Bose–Hubbard model on the chain at fixed chemical potential: moment bootstrap

Each site of the infinite chain holds any number of bosons, n = b†b. A site has 2 neighbours.
H = −Σ_⟨ij⟩ (b_i†b_j + h.c.) + 6 Σ n_i(n_i − 1) − 17 Σ n_i.
Bound e, the lowest energy per site over all particle numbers.

Bounds and proved ranges are rounded outwards (lower ends down, upper ends up). Gaps come from the rounded bounds.

For a first lower bound, dropping (b_i − b_j)†(b_i − b_j) ≥ 0 from every bond leaves 6n(n − 1) − 19n on each site. For n = 0, 1, 2, … this convex function starts 0, −19, −26, −21, −4, so e ≥ −26.

Trial states give the upper bounds −22.450 from a mean-field product with ⟨n⟩ = 2.00 and |⟨b⟩| = 0.97; −22.758 from a product of clusters of 4 sites; −22.743, −22.972, −22.978 and −22.978 from matrix-product states of bond dimension 2, 4, 8 and 12.

The bootstrap works with the moments of a large periodic lattice's ground state, which stays a ground state when averaged over the space group, complex conjugation and the global phase. Let 1 be a neighbour of site 0, and average over the choices. Then
e = −17⟨n⟩ + 6⟨b†²b²⟩ − 2⟨b₀†b₁⟩.
Minimizing this under constraints that the ground state obeys gives a lower bound. For any operators O, the matrix ⟨O†O′⟩ is positive (positivity), and ⟨[H, O]⟩ = 0 (stationarity). As no O can lower the energy, the matrix G(O, O′) = ½⟨O†[H, O′] + O′†[H, O]⟩ is positive too (stability). For example,
G(b, b) = 17⟨n⟩ − 12⟨b†²b²⟩ + 2⟨b₀†b₁⟩
G(b†, b†) = −17 + 7⟨n⟩ + 12⟨b†²b²⟩ − 2⟨b₀†b₁⟩
G(n, n) = 2⟨b₀†b₁⟩
G(b², b²) = 22⟨b†²b²⟩ − 24⟨b†³b³⟩ + 4⟨b₀†²b₀b₁⟩
G(b†b², b†b²) = 5⟨b†²b²⟩ − 19⟨b†³b³⟩ − 12⟨b†⁴b⁴⟩ + 4⟨b₀†²b₀b₁⟩ + 2⟨b₀†³b₀²b₁⟩
G(b†², b†²) = −44 + 56⟨n⟩ + 122⟨b†²b²⟩ + 24⟨b†³b³⟩ − 8⟨b₀†b₁⟩ − 4⟨b₀†²b₀b₁⟩
G(b, b†b²) = 5⟨b†²b²⟩ − 12⟨b†³b³⟩ + 2⟨b₀†²b₀b₁⟩

The first rung is positivity for the operators 1, b₀², b₀³, and b, b† and n on site 0 and its 2 neighbours. Later rungs add stationarity and stability, which grow with the moments in use, and these groups of operators with their adjoints (not counting any that the first rung has):
hops (16 operators): b_i†b_j, n_j on bonds with an end within two steps
far (24 operators): b within seven steps
two-step (6 operators): b_i†b_k for two-step paths that contain site 0
cubics (70 operators): b_i, n_i b_i, n_i b_j, b_i†b_j² on the hops' bonds
pairs (25 operators): b_i², b_i b_j there
quartics (37 operators): b_i†²b_i², b_i†²b_i b_j, n_i n_j there
integers: ⟨O†(n₀ − m)(n₀ − m − 1)O′⟩ is positive, for m = 0…3 and O of degree 2 or less
Each dual certificate is checked in interval arithmetic. Its residual is controlled by a priori bounds ⟨b†ᵏbᵏ⟩ ≤ 2.6, 4.1, 4.7, 3.3, … for k = 1, 2, …, which follow from G(bᵏ, bᵏ) ≥ 0.

Each row keeps the earlier constraints. Where there was a choice, the first column shows the gap that each candidate would leave, and the best was taken. Gaps to −22.978 are relative to the size of the best trial state's hopping energy, which is 1.91.
gap if added | added | moments | largest matrix | e ≥ | gap | seconds (other candidates excluded)
– | first rung | 7 | 4 | −26.042 | 160% | 0.02
– | stationarity and stability | 10 | 4 | −26.042 | 160% | 0.02
hops 17%, far 160%, two-step 116%, cubics 59%, pairs 160%, quartics 86%, integers 158% | hops | 65 | 20 | −23.309 | 17% | 0.04
far 17%, two-step 16%, cubics 15%, pairs 16%, quartics 11%, integers 17% | quartics | 200 | 57 | −23.194 | 11% | 0.2
far 11%, two-step 8.7%, cubics 6.5%, pairs 11%, integers 11% | cubics | 656 | 57 | −23.103 | 6.5% | 1
far 6.5%, two-step 5.3%, pairs 6.4%, integers 6.3% | two-step | 708 | 63 | −23.080 | 5.3% | 1
far 5.2%, pairs 5.3%, integers 4.8% | integers | 778 | 63 | −23.069 | 4.8% | 2
far 4.7%, pairs 4.7% | far | 883 | 63 | −23.067 | 4.7% | 3
– | pairs | 956 | 63 | −23.066 | 4.6% | 2
The last rung has 93 stationarity equations. Its gap is 19% without stability, 8.3% without cubics, 8.0% without quartics, 8.0% without hops, 6.1% without two-step, 5.2% without integers, 5.1% without stationarity, 4.7% without far and 4.7% without pairs.

Some optimal moments of the first and last rungs follow. They are uncertified, and quantities at an optimum use their unrounded values. Extremizing a moment on the last rung, with the energy held below the best trial state's, proves a range for it. A dash marks a first-rung moment that isn't in e.
moment | first rung | last rung | proved range
⟨n⟩ | 2.08 | 2.00 | 1.91 to 2.09
⟨b†²b²⟩ | 2.26 | 2.20 | 1.96 to 2.50
⟨b₀†b₁⟩ | 2.08 | 1.09 | 0.86 to 1.27
⟨n₀n₁⟩ | – | 3.95 | 3.60 to 4.29
⟨b†³b³⟩ | – | 0.57 | 0.32 to 0.98
At the last optimum, G(b, b†b²)² ≤ G(b, b) G(b†b², b†b²) reads 7.50² ≤ 9.87 × 8.72. The bounds leave open whether the density is exactly 2. In all, −23.066 ≤ e ≤ −22.978. Fitted to the last rung's moments, the operator A ≈ b₀ − 1.13n₀b₀ − 0.23 Σ_j b_j + 0.16n₀ Σ_j b_j + 0.16 Σ_j n_j b_j has ⟨A†A⟩ = 0.089 before rounding, against 2.0 for its first term alone, so its square is a nearly tight constraint.

With stationarity, stability, hops, quartics and cubics added, at other chemical potentials:
coefficient of Σ n | e ≥ | trial state's e | ⟨n⟩
−11 | −12.33 | −12.13 | 1.29 to 1.72
−14 | −17.43 | −17.09 | 1.59 to 1.99
−20 | −29.47 | −29.14 | 2.03 to 2.47
−23 | −36.60 | −36.20 | 2.27 to 2.73